IMS localization for a quartic double well

(a) A particle on the line has H = −d²/dx² + V with V = x⁴/4 − 25x²/8 − x/4 (ħ²/2m = 1). E₀ is its lowest energy. Bound E₀ from below by treating each well separately.
(b) As in (a), with V = x⁴/4 − 25x²/8 − x/2.

Bounds are rounded outwards (lower ones down, upper ones up), and the cost α′² is rounded up. Gaps and percentages come from the rounded numbers as printed.

(a) Let J₊ = sin α and J₋ = cos α, where α rises linearly from 0 to π/2 across |x| < L. Then H = ΣJ(H − α′²)J. On each piece, −d²/dx² ≥ W′ − W² can use its own W; put U = V + W′ − W². With L = 1, the cost inside is α′² = π²/16 < 5/8.

Right piece. W = x²/2 − 5x/32 − 41/16 gives U = 5x³/32 − 601x²/1024 − 13x/256 − 1721/256. For x = 1 + t with t ≥ 0, U = 5t³/32 − 121t²/1024 − 387t/512 − 7377/1024, and
  U + 97/12 = (t − 3/2)²(5t/32 + 649/2720) + (9747/87040)(t − 299/171)² ≥ 0
For |x| ≤ 1,
  U + 89/12 = 5x³/32 − 601x²/1024 − 13x/256 + 533/768 = (x + 1)[(1 − x)(601/1024 − 5x/32) + 27/256] + 5/3072 ≥ 0
The piece's bound is min(−97/12, −89/12 − 5/8) = −97/12.

Left piece. W = −x²/2 − x/2 + 3/2 gives U = −x³/2 − 15x²/8 + x/4 − 11/4. For x = −1 − t with t ≥ 0, U = t³/2 − 3t²/8 − 5t/2 − 35/8, and
  U + 59/8 = t³/2 − 3t²/8 − 5t/2 + 3 = (t − 3/2)²(t/2 + 23/24) + (1/6)(t − 9/4)² ≥ 0
For |x| ≤ 1,
  U + 39/8 = −x³/2 − 15x²/8 + x/4 + 17/8 = (1 − x)[(x + 1)(x/2 + 15/8) + 1/4] ≥ 0
The piece's bound is min(−59/8, −39/8 − 5/8) = −59/8. Hence E₀ ≥ −97/12 > −8.084.

Upper bound. The mean energy of any trial state is at least E₀. Take ψ = φ = e^(−5(x − 12/5)²/4), so that ψ′/φ = 6 − 5x/2. Averaging over the normalized φ², x is Gaussian with mean 12/5 and variance 1/5, so ⟨x⟩ = 12/5, ⟨x²⟩ = 149/25 and ⟨x⁴⟩ = 25131/625. Then
  kinetic = ⟨25x²/4 − 30x + 36⟩ = 149/4 − 72 + 36 = 5/4
  potential = ⟨x⁴/4 − 25x²/8 − x/4⟩ = 25131/2500 − 149/8 − 3/5 = −45863/5000
and E₀ ≤ 5/4 − 45863/5000 = −39613/5000 < −7.922.

So −8.084 ≤ E₀ ≤ −7.922, a gap of 6.6% of the zero-point energy (2.45). Numerically (uncertified) E₀ ≈ −7.9471. On the same scale the lower bound misses it by 5.6%, and the upper by 1.0%. One quadratic W for the whole line would reach about −9.728 (uncertified).

(b) With L = 1, the cost inside is α′² = π²/16 < 5/8.

Right piece. W = x²/2 − 7x/60 − 41/15 gives U = 7x³/60 − 1459x²/3600 − 31x/225 − 6829/900. For x = 1 + t with t ≥ 0, U = 7t³/60 − 199t²/3600 − 359t/600 − 9617/1200, and
  U + 173/20 = (t − 3/2)²(7t/60 + 7381/26640) + (49/2775)(t − 47/56)² ≥ 0
For |x| ≤ 1,
  U + 401/50 = 7x³/60 − 1459x²/3600 − 31x/225 + 389/900 = (1 − x)[(x + 1)(1459/3600 − 7x/60) + 19/900] + 7/1200 ≥ 0
The piece's bound is min(−173/20, −401/50 − 5/8) = −173/20.

Left piece. W = −x²/2 − x/2 + 3/2 gives U = −x³/2 − 15x²/8 − 11/4. For x = −1 − t with t ≥ 0, U = t³/2 − 3t²/8 − 9t/4 − 33/8, and
  U + 20/3 = t³/2 − 3t²/8 − 9t/4 + 61/24 = (t − 3/2)²(t/2 + 9/8) + 1/96 ≥ 0
For |x| ≤ 1,
  U + 41/8 = −x³/2 − 15x²/8 + 19/8 = (1 − x)[(x + 1)(x/2 + 15/8) + 1/2] ≥ 0
The piece's bound is min(−20/3, −41/8 − 5/8) = −20/3. Hence E₀ ≥ −173/20 = −8.65.

Upper bound. Take ψ = φ = e^(−5(x − 12/5)²/4), so that ψ′/φ = 6 − 5x/2. Averaging over the normalized φ², x is Gaussian with mean 12/5 and variance 1/5, so ⟨x⟩ = 12/5, ⟨x²⟩ = 149/25 and ⟨x⁴⟩ = 25131/625. Then
  kinetic = ⟨25x²/4 − 30x + 36⟩ = 149/4 − 72 + 36 = 5/4
  potential = ⟨x⁴/4 − 25x²/8 − x/2⟩ = 25131/2500 − 149/8 − 6/5 = −48863/5000
and E₀ ≤ 5/4 − 48863/5000 = −42613/5000 < −8.522.

So −8.650 ≤ E₀ ≤ −8.522, a gap of 5.2% of the zero-point energy (2.48). Numerically (uncertified) E₀ ≈ −8.5476. On the same scale the lower bound misses it by 4.1%, and the upper by 1.0%. One quadratic W for the whole line would reach about −9.736 (uncertified).